Conserved strings in an Ising–XXZ model on a star with three arms

Each site has a spin ½ with Pauli matrices X, Y, Z, and a string is a product of these. Find the lowest eigenvalue E₀, and the next, of
  (a) H = Z₁Z₂ + Z₁Z₃ + Z₁Z₄ + 4X₁X₄ + 4Y₁Y₄
  (b) H = 4Z₁Z₂ + 4Z₁Z₃ + 4Z₁Z₄ + X₁X₃ + Y₁Y₃
  (c) H = 2Z₁Z₂ + 2Z₁Z₃ + 2Z₁Z₄ + X₁X₂ + Y₁Y₂

Lower bounds are rounded down.

(a) A sum Σ aP of mutually anticommuting strings squares to Σ a², so it is at least −√(Σ a²). Splitting the terms into such groups,
  Z₁Z₂ + 4X₁X₄ ≥ −√(1 + 16) = −√17
  Z₁Z₃ + 4Y₁Y₄ ≥ −√(1 + 16) = −√17
  Z₁Z₄ ≥ −1
and E₀ ≥ −1 − 2√17 ≥ −9.2463.

The independent strings q₁ = Z₂Z₃ and q₂ = Z₁Z₄ commute with each other and with every term, so each can be set to ±1. Since Z₁Z₃ = q₁·Z₁Z₂, Y₁Y₄ = −q₂·X₁X₄, Z₁Z₄ = q₂,
  H = q₂ + (1 + q₁)Z₁Z₂ + (4 − 4q₂)X₁X₄.
Here Z₁Z₂ and X₁X₄ anticommute. In a sector their sum is traceless, and gives a square root with either sign.

Each row is a sector. Its lowest level is the constant, if any, minus the length of each vector of coefficients.
q₁ q₂ | constant | coefficients of Z₁Z₂, X₁X₄ | lowest level
+ + | 1 | (2, 0) | −1
+ − | −1 | (2, 8) | −1 − 2√17 ≈ −9.246
− + | 1 | (0, 0) | 1
− − | −1 | (0, 8) | −9

Each choice of the q's and of the roots' signs holds two states. So E₀ = −1 − 2√17 ≈ −9.2462, with two states. The next level is −9, and the gap is −8 + 2√17 ≈ 0.2462. The first bound was already exact.

(b) Grouping the terms,
  4Z₁Z₂ + X₁X₃ ≥ −√(16 + 1) = −√17
  Y₁Y₃ + 4Z₁Z₄ ≥ −√(1 + 16) = −√17
  4Z₁Z₃ ≥ −4
and E₀ ≥ −4 − 2√17 ≥ −12.2463.

The independent strings q₁ = Z₁Z₃ and q₂ = Z₂Z₄ commute with each other and with every term, so each can be set to ±1. Since Z₁Z₄ = q₂·Z₁Z₂, Y₁Y₃ = −q₁·X₁X₃, Z₁Z₃ = q₁,
  H = 4q₁ + (4 + 4q₂)Z₁Z₂ + (1 − q₁)X₁X₃.
Here Z₁Z₂ and X₁X₃ anticommute. In a sector their sum is traceless, and gives a square root with either sign.

q₁ q₂ | constant | coefficients of Z₁Z₂, X₁X₃ | lowest level
+ + | 4 | (8, 0) | −4
+ − | 4 | (0, 0) | 4
− + | −4 | (8, 2) | −4 − 2√17 ≈ −12.246
− − | −4 | (0, 2) | −6

Each choice of the q's and of the roots' signs holds two states. So E₀ = −4 − 2√17 ≈ −12.2462, with two states. The next level is −6, and the gap is −2 + 2√17 ≈ 6.2462. The first bound was already exact.

(c) Grouping the terms,
  X₁X₂ + 2Z₁Z₃ ≥ −√(1 + 4) = −√5
  Y₁Y₂ + 2Z₁Z₄ ≥ −√(1 + 4) = −√5
  2Z₁Z₂ ≥ −2
and E₀ ≥ −2 − 2√5 ≥ −6.4722.

The independent strings q₁ = Z₁Z₂ and q₂ = Z₃Z₄ commute with each other and with every term, so each can be set to ±1. Since Z₁Z₄ = q₂·Z₁Z₃, Y₁Y₂ = −q₁·X₁X₂, Z₁Z₂ = q₁,
  H = 2q₁ + (2 + 2q₂)Z₁Z₃ + (1 − q₁)X₁X₂.
Here Z₁Z₃ and X₁X₂ anticommute. In a sector their sum is traceless, and gives a square root with either sign.

q₁ q₂ | constant | coefficients of Z₁Z₃, X₁X₂ | lowest level
+ + | 2 | (4, 0) | −2
+ − | 2 | (0, 0) | 2
− + | −2 | (4, 2) | −2 − 2√5 ≈ −6.472
− − | −2 | (0, 2) | −4

Each choice of the q's and of the roots' signs holds two states. So E₀ = −2 − 2√5 ≈ −6.4721, with two states. The next level is −4, and the gap is −2 + 2√5 ≈ 2.4721. The first bound was already exact.